A massless particle in a power-law potential: local-energy bounds for a nonlocal operator

In the continuum in three dimensions (ħ = c = 1), H = |p| + V(r), where |p| = √(−∇²) and V = r^(4/3). Bound the lowest level E for ℓ = 0, ℓ = 1 and ℓ = 3. Gaps are relative to the kinetic energy.

Bounds are rounded outwards (lower ones down, upper ones up). Gaps come from the printed numbers.

Dividing out r^ℓ turns each sector into the radial problem in D = 3 + 2ℓ dimensions. The kernel of |p| is negative off the diagonal, so Barta's inequality survives: E ≥ inf L, with L = V + (|p|ψ)/ψ, for any positive ψ. Take ψ = z^h Q(z), with z = a²/(a² + r²), h = (D + 1)/2 and a polynomial Q. Since z^h is the Poisson kernel, |p| acts on it by a derivative in a, and further derivatives give |p|z^(h+j) = z^h Tⱼ(z)/a, with T₀ = 2hz − 1 and Tⱼ₊₁ = Tⱼ + [Tⱼ/2 − (1 − z)(hTⱼ + zTⱼ′)]/(h + j). For each number of terms, a is chosen anew and linear programs choose Q, which is rounded to integers, and interval arithmetic proves each infimum. The tables show L at a few radii, the Ritz upper bound from the same functions, and the gap between the two bounds.

For ℓ = 0, D = 3, and the recursion starts with T₀ = −1 + 4z, T₁ = −1/4 − 2z + 6z², T₂ = −1/8 − z/2 − 3z² + 8z³ and T₃ = −5/64 − z/4 − 3z²/4 − 4z³ + 10z⁴.
- a = 1.2 and Q = 1 give L = V + (−5 + 20z)/6 ≥ 2.1, tightest at r ≈ 1.2. This ψ has ⟨|p|⟩ = 5/4 and ⟨V⟩ ≈ 1.10202.
- a = 1.5 and Q = 1 + z give L = V + (−5 + 8z + 24z²)/(6Q) ≥ 2.18, tightest at r ≈ 1.1.
- a = 1.5 and Q = 1 + 13z − 5z² give L = V + (−29 − 156z + 744z² − 320z³)/(12Q) ≥ 2.212, tightest at r ≈ 0 and 1.3.
- a = 1.2 and Q = 1 + 23z − 34z² + 15z³ give L = V + (−1175 − 9200z + 73200z² − 106240z³ + 48000z⁴)/(384Q) ≥ 2.255, tightest at r ≈ 0.55 and 1.4.
- a = 1.5 and Q = 1 + 40z + 1025z² − 2004z³ + 1450z⁴ − 357z⁵ give L ≥ 2.28, tightest at r ≈ 0, 0.77 and 1.6.
terms | L(0.2) | L(0.5) | L(1) | L(2) | L(5) | lower | upper | gap | lower bound's time
1 | 2.53 | 2.40 | 2.13 | 2.57 | 7.90 | 2.1 | 2.353 | 19% | 6 ms
2 | 2.31 | 2.30 | 2.19 | 2.64 | 7.91 | 2.18 | 2.308 | 9.8% | 90 ms
3 | 2.282 | 2.323 | 2.243 | 2.459 | 7.038 | 2.212 | 2.2941 | 6.3% | 0.1 s
4 | 2.369 | 2.257 | 2.288 | 2.407 | 6.766 | 2.255 | 2.2935 | 2.9% | 0.2 s
6 | 2.325 | 2.300 | 2.286 | 2.305 | 3.668 | 2.28 | 2.2930 | 0.99% | 0.3 s
With up to eight terms Ritz reaches 2.2930, which leaves a gap of 0.99% of the kinetic energy, itself about 1.31.

For ℓ = 1, D = 5, and the recursion starts with T₀ = −1 + 6z, T₁ = −1/6 − 2z + 8z², T₂ = −1/16 − 3z/8 − 3z² + 10z³ and T₃ = −1/32 − 3z/20 − 3z²/5 − 4z³ + 12z⁴.
- a = 1.5 and Q = 1 give L = V + (−2 + 12z)/3 ≥ 3.03, tightest at r ≈ 1.3. This ψ has ⟨|p|⟩ = 5/3 and ⟨V⟩ ≈ 1.5718.
- a = 1.5 and Q = 3 − z give L = V + (−17 + 120z − 48z²)/(9Q) ≥ 3.05, tightest at r ≈ 0 and 1.2.
- a = 2 and Q = 1 + 1944z + 2062z² give L = V + (−3631 − 37242z + 74928z² + 164960z³)/(16Q) ≥ 3.104, tightest at r ≈ 0 and 1.4.
- a = 1.5 and Q = 1 + 11045z − 15115z² + 6213z³ give L = V + (−523825 − 8326956z + 62389056z² − 84480960z³ + 35786880z⁴)/(720Q) ≥ 3.137, tightest at r ≈ 0, 0.69 and 1.4.
- a = 2 and Q = 5 − 54z + 219z² + 153z³ − 499z⁴ + 262z⁵ give L ≥ 3.1653, tightest at r ≈ 1.0 and 1.9.
terms | L(0.25) | L(0.8) | L(1.5) | L(3) | L(8) | lower | upper | gap | lower bound's time
1 | 3.38 | 3.19 | 3.05 | 4.46 | 15.47 | 3.03 | 3.239 | 12% | 9 ms
2 | 3.13 | 3.11 | 3.09 | 4.53 | 15.51 | 3.05 | 3.211 | 8.9% | 0.2 s
3 | 3.188 | 3.189 | 3.107 | 4.076 | 13.18 | 3.104 | 3.1746 | 3.9% | 0.3 s
4 | 3.174 | 3.140 | 3.142 | 4.065 | 13.145 | 3.137 | 3.1731 | 2.0% | 0.4 s
6 | 3.2241 | 3.1737 | 3.1681 | 3.2182 | 14.41 | 3.1653 | 3.17199 | 0.37% | 0.4 s
With up to eight terms Ritz reaches 3.17198, which leaves a gap of 0.37% of the kinetic energy, itself about 1.81.

For ℓ = 3, D = 9, and the recursion starts with T₀ = −1 + 10z, T₁ = −1/10 − 2z + 12z², T₂ = −1/40 − z/4 − 3z² + 14z³ and T₃ = −1/112 − z/14 − 3z²/7 − 4z³ + 16z⁴.
- a = 2 and Q = 1 give L = V + (−1 + 10z)/2 ≥ 4.41, tightest at r ≈ 1.5. This ψ has ⟨|p|⟩ = 9/4 and ⟨V⟩ ≈ 2.3986.
- a = 2.5 and Q = 1 − 6z + 12z² give L = V + (−7 + 190z − 1080z² + 1680z³)/(25Q) ≥ 4.474, tightest at r ≈ 0 and 2.1.
- a = 2.5 and Q = 1 − 9z + 27z² + 13z³ give L = V + (−499 + 11380z − 108960z² + 182560z³ + 116480z⁴)/(1400Q) ≥ 4.485, tightest at r ≈ 0 and 1.9.
- a = 2 and Q = 55 − 816z + 4289z² − 7495z³ + 5648z⁴ − 1572z⁵ give L ≥ 4.5353, tightest at r ≈ 1.2 and 2.1.
- With two terms the search removed under 15% of the error, so no bound is listed.
terms | L(0.3) | L(1) | L(2) | L(4) | L(10) | lower | upper | gap | lower bound's time
1 | 4.59 | 4.50 | 4.52 | 6.85 | 21.24 | 4.41 | 4.649 | 9.2% | 8 ms
3 | 4.589 | 4.629 | 4.476 | 6.103 | 21.59 | 4.474 | 4.5409 | 2.6% | 0.3 s
4 | 4.598 | 4.619 | 4.488 | 5.445 | 21.33 | 4.485 | 4.5404 | 2.1% | 0.2 s
6 | 4.6248 | 4.5441 | 4.5356 | 4.5666 | 21.55 | 4.5353 | 4.54012 | 0.19% | 0.4 s
With up to eight terms Ritz reaches 4.54009, which leaves a gap of 0.18% of the kinetic energy, itself about 2.59.

The step from ℓ = 0 to ℓ = 1 is between 0.872 and 0.892.